The ground-state spin of Fe₆Cu₄ as a triangulated polyhedron with 10 vertices

Sites 1, 5, 7, 9 are Cu²⁺ (s = 1/2); sites 2, 3, 4, 6, 8, 10 are Fe³⁺ (s = 5/2). H = Σ J Sᵢ·Sⱼ over 24 bonds (model values, cm⁻¹):
J = 60 on 2–3, 2–4, 3–4, 3–6, 4–8, 6–8, 6–10, 8–10
J = 40 on 1–2, 1–3, 1–4, 2–5, 3–5, 3–9, 4–5, 4–9, 5–6, 5–8, 6–7, 6–9, 7–8, 7–10, 8–9, 9–10
Without diagonalizing, which total spin from 0 to 17 has the least energy E(S)? M is the total Sᶻ.

Bounds, including those in the coupled state's steps, are rounded outwards (lower ones down, upper ones up). Differences and the percentage come from the printed bounds.

Lieb–Mattis fails on the loop 1–2–3–1, with its 3 antiferromagnetic bonds. A best collinear state turns 2, 4, 6, 7, 9 down and frustrates 1–3, 2–4, 3–5, 4–9, 5–8, 6–7, 6–9, 8–10, for an energy −3800 + 2×1050 = −1700 and |M| = 0. Others tie with it at |M| = 3.

S(A) sums the spins on the sites A, and a ⊗ b → c gives the sizes of two spins and of their sum. In a coupled state Sᵢ acts as gᵢS(A) (projection theorem), with g = 1 at first. Joining A to B adds the energy K times the product S(A)·S(B), where K = Σ J gᵢgⱼ over the bonds between them:
  Align S(1,5) to 1: g = 1/2.
  Align S(7,9) to 1: g = 1/2.
  S(1,5) with S₂, 1 ⊗ 5/2 → 3/2: product (3.75 − 2 − 8.75)/2 = −3.5, K = 2×40×(1/2) = 40, energy −140; g scales by (2 − 3.5)/3.75 = −2/5 and 7/5.
  S(1,2,5) with S₄, 3/2 ⊗ 5/2 → 3: product (12 − 3.75 − 8.75)/2 = −0.25, K = 2×40×(−1/5) + 60×(7/5) = 68, energy −17; g scales by (3.75 − 0.25)/12 = 7/24 and 17/24.
  S(7,9) with S₁₀, 1 ⊗ 5/2 → 3/2: product (3.75 − 2 − 8.75)/2 = −3.5, K = 2×40×(1/2) = 40, energy −140; g scales by (2 − 3.5)/3.75 = −2/5 and 7/5.
  S(7,9,10) with S₈, 3/2 ⊗ 5/2 → 3: product (12 − 3.75 − 8.75)/2 = −0.25, K = 2×40×(−1/5) + 60×(7/5) = 68, energy −17; g scales by (3.75 − 0.25)/12 = 7/24 and 17/24.
  S(1,2,4,5) with S₆, 3 ⊗ 5/2 → 11/2: product (35.75 − 12 − 8.75)/2 = 7.5, K = 40×(−7/120) = −7/3, energy −17.5; g scales by (12 + 7.5)/35.75 = 6/11 and 5/11.
  S(1,2,4,5,6) with S(7,8,9,10), 11/2 ⊗ 3 → 5/2: product (8.75 − 35.75 − 12)/2 = −19.5, K = 60×(17/44)×(17/24) + 40×(−7/120)×(17/44) + 40×(−7/220)×(17/24) + 2×40×(−7/120)×(5/11) + 60×(5/11)×(17/24) + 60×(49/120)×(5/11) = 11339/264, energy < −837.53; g scales by (35.75 − 19.5)/8.75 = 13/7 and −6/7.
  S(1,2,4…10) with S₃, 5/2 ⊗ 5/2 → 0: product (0 − 8.75 − 8.75)/2 = −8.75, K = 2×40×(−13/220) + 60×(91/220) + 60×(221/308) + 60×(65/77) + 40×(1/20) = 8916/77, energy −11145/11.
So min E ≤ −2×140 − 2×17 − 17.5 − 837.53 − 11145/11 < −2182.2, with S = 0. A matrix-product state certifies E(0) ≤ −2413.6. Any sector with a lower bound above that is out.

Split H − 265M into solvable pieces, whose minima add up to a lower bound. M′ is a piece's own M:
  30 S₂·S₅ − 90M′ is least at 5/2 ⊗ 1/2 → 2: 30×(−1.75) − 90×2 = −232.5; likewise S₉·S₁₀
  10 S₅·S(6,8) is least at 1/2 ⊗ 5 → 9/2: 10×(−3) = −30; likewise S₉·S(3,4)
  5 S(2,3,4)² − 25M′ is least at spin 3/2: 5×3.75 − 25×(3/2) = −18.75; likewise S(6,8,10)²
  15 S(3,5,6)² − 45M′ is least at spin 1/2: 15×0.75 − 45×(1/2) = −11.25; likewise S(3,6,9)², S(4,5,8)² and S(4,8,9)²
  20 S(1,2,3,4)² − 120M′ is least at spin 2: 20×6 − 120×2 = −120; likewise S(6,7,8,10)²
  5 S(2,3,4,5)² − 30M′ is least at spin 2: 5×6 − 30×2 = −30; likewise S(6,8,9,10)²
Bonds in several pieces get their full J: 40 + 2×10 = 60 on 2–3, 3–4; 30 + 10 = 40 on 2–5, 3–5, 3–9; 2×30 = 60 on 3–6 (and bonds equivalent by symmetry). The pieces' fields total 120 on 1, 7; 120 + 90 + 30 + 25 = 265 on 2, 10; 120 + 2×45 + 30 + 25 = 265 on 3, 4, 6, 8; 90 + 2×45 + 30 = 210 on 5, 9. The field missing on single spins costs at most 2×145×(1/2) + 2×55×(1/2) = 200. Subtract the squares' s(s+1) terms, 2707.5. The sum is −2×232.5 − 2×30 − 2×18.75 − 4×11.25 − 2×120 − 2×30 − 200 − 2707.5 = −3815, so at M = S, E(S) ≥ −3815 + 265S. That reaches −2413.6 at S ≈ 5.29, and excludes S ≥ 6.

A moment bound minimizes ⟨H⟩ requiring only ⟨O†O⟩ ≥ 0 for spin polynomials O of a given degree (at degree 3, scalars and vectors on connected sites), and that S² acts as S(S+1) in the moments used. Optimality adds two facts about a sector's lowest state: ⟨[H, Sᵢ·Sⱼ×Sₖ]⟩ = 0, and ⟨[O, [H, O]]⟩ ≥ 0 for O = Σ c Sᵢ·Sⱼ. Certified bounds on E(S) (costs are for S = 0), with a dash where one wasn't run:
S | multiplets | degree 1 (18 moments, <0.1 s) ≥ | degree 2 (276, 0.2 s) ≥ | + optimality (276, 0.4 s) ≥ | + degree 3 (2024, 9 s) ≥ | trial ≤
0 | 1642 | −2850.0 | −2460.3 | −2445.1 | −2415.3 | −2413.6
1 | 4698 | −2849.3 | −2449.7 | −2434.3 | −2403.6 | −2401.2
2 | 7130 | −2814.7 | −2400.3 | – | – | –
3 | 8682 | −2747.1 | −2318.2 | – | – | –
4 | 9258 | −2646.8 | −2203.9 | – | – | –
5 | 8922 | −2514.2 | −2057.1 | – | – | –
The spins not listed are already excluded.

Degree 1 removes none; degree 2 removes S = 2 to 5; optimality removes none; degree 3 removes S = 1. E(0) is enclosed to 1.7 cm⁻¹ (0.070% of 2413.6). So the ground state has S = 0. The lowest level of another spin lies between −2403.6 + 2413.6 = 10 and −2401.2 + 2415.3 = 14.1 cm⁻¹ higher.

Uncertified, symmetrized ⟨Sᵢ·Sⱼ⟩ at S = 0 in the last relaxation (trial state in brackets), for one bond of each symmetry class: −1.03 (−1.16) on 1–2, 0.22 (0.30) on 1–3, −3.77 (−3.71) on 2–3, −1.57 (−1.57) on 2–5, −3.71 (−3.83) on 3–4, 0.61 (0.60) on 3–5, −7.35 (−7.35) on 3–6, −0.68 (−0.67) on 3–9.